Frustrating spins 1/2 and 3/2 on a 2×5 grid

Sites 1, 5, 6, 10 have spin s = 3/2; sites 2, 3, 4, 7, 8, 9 have spin s = 1/2. H = Σ J Sᵢ·Sⱼ over 13 bonds:
J = 1 on 1–2, 2–3, 3–4, 4–5, 6–7, 7–8, 8–9, 9–10
J = −1 on 1–6, 5–10
J = x on 2–7, 3–8, 4–9
As x rises from 0, bound the first point x* at which the ground state's total spin changes.

Bounds are rounded outwards (lower ones down, upper ones up), and the intercepts and slopes of the states' lines are rounded up. Percentages come from the printed bounds.

Write H = A + xB. For x ≤ 0, Lieb–Mattis applies to the sublattices {1,3,5,6,8,10} and {2,4,7,9}, of spins 4×3/2 + 2×1/2 = 7 and 4×1/2 = 2, so S = 5. Let E be the lowest energy with S = 5, and F that of the other 9 sectors. Certified diagonalization (0.2 s) gives, at x = 0:
S | multiplets | energy ≥ | slope ⟨B⟩ ≤
1 | 438 | −9.341 | 0.572
2 | 564 | −9.524 | 0.573
3 | 532 | −9.695 | 0.571
4 | 396 | −9.858 | 0.569
5 | 236 | −10.014 | 0.567
6 | 111 | −7.945 | 0.590
7 | 39 | −5.685 | 0.513
8 | 9 | −3.152 | 0.751
The 2 sectors left out have energy ≥ −9.214.

Split B into solvable pieces:
  S₂·S₇ ≥ −(1/2)×(1/2 + 1) = −0.75; likewise S₄·S₉
  S₃·S₈ ≥ −(1/2)×(1/2 + 1) = −0.75
So B ≥ −2×0.75 − 0.75 = −2.25. By Weyl, F ≥ −9.858 − 2.25x while E's state at x = 0 gives E ≤ −10.013 + 0.567x, so x* ≥ 0.155/2.817 ≥ 0.0550.

E and F are concave, so they lie above their chords and below their states' lines ⟨A⟩ + x⟨B⟩. The spin holds while one of E's lines is under F's chords, and has changed once one of F's lines is under E's chords. A coarse scan first finds the spin changed at x = 1.5, so start there.
x = 1.5: E ≥ −9.682 with line −8.977 − 0.469x, and F ≥ −9.763 (S = 0) with line −9.095 − 0.444x.
  −10.013 + 0.567x minus F's chord is −0.155 at 0 and 0.6005 at 1.5, so x* ≥ 1.5×0.155/0.7555 ≥ 0.30.
  −9.095 − 0.444x minus E's chord is 0.919 at 0 and −0.079 at 1.5, so x* ≤ 1.5×0.919/0.998 ≤ 1.39.
x = 1: E ≥ −9.604 with line −9.73 + 0.128x, and F ≥ −9.56 (S = 0) with line −9.183 − 0.376x.
  −10.013 + 0.567x minus F's chord is −0.155 at 0 and 0.114 at 1, so x* ≥ 1×0.155/0.269 ≥ 0.57.
  −9.183 − 0.376x minus E's chord is 0.045 at 1 and −0.065 at 1.5, so x* ≤ 1 + 0.5×0.045/0.11 ≤ 1.21.
x = 0.8: E ≥ −9.646 with line −9.875 + 0.288x, and F ≥ −9.494 (S = 4) with line −9.705 + 0.266x.
  [0, 0.8] is safe: at worst, where two of E's lines meet at 0.138/0.279, −9.732 < −9.633.
  [0.8, 1] is safe: at worst, at 1, −9.602 < −9.560.
  −9.73 + 0.128x minus F's chord is −0.042 at 1 and 0.225 at 1.5, so x* ≥ 1 + 0.5×0.042/0.267 ≥ 1.07.
x = 1.3: E ≥ −9.614 with line −9.337 − 0.212x, and F ≥ −9.678 (S = 0) with line −9.146 − 0.408x.
  −9.73 + 0.128x minus F's chord is −0.042 at 1 and 0.1144 at 1.3, so x* ≥ 1 + 0.3×0.042/0.1564 ≥ 1.080.
  −9.183 − 0.376x minus E's chord is 0.045 at 1 and −0.0578 at 1.3, so x* ≤ 1 + 0.3×0.045/0.1028 ≤ 1.132.
x = 1.1: E ≥ −9.5955 with line −9.6245 + 0.0265x, and F ≥ −9.598 (S = 0) with line −9.1739 − 0.3854x.
  −9.6245 + 0.0265x minus F's chord is −0.038 at 1 and 0.00265 at 1.1, so x* ≥ 1 + 0.1×0.038/0.04065 ≥ 1.0934.
  −9.1739 − 0.3854x minus E's chord is 0.0447 at 1 and −0.00234 at 1.1, so x* ≤ 1 + 0.1×0.0447/0.04704 ≤ 1.0951.

So 1.0934 ≤ x* ≤ 1.0951. The width is 0.16% of the lower end, and Weyl's bound reached 5.0% of that end. Classical spins start to cant near 0.584. Further diagonalization finds a ground state with S = 0 at x = 1.1 and 1.5; S = 5 at x = 2; S = 0 at x = 3, 5 and 10.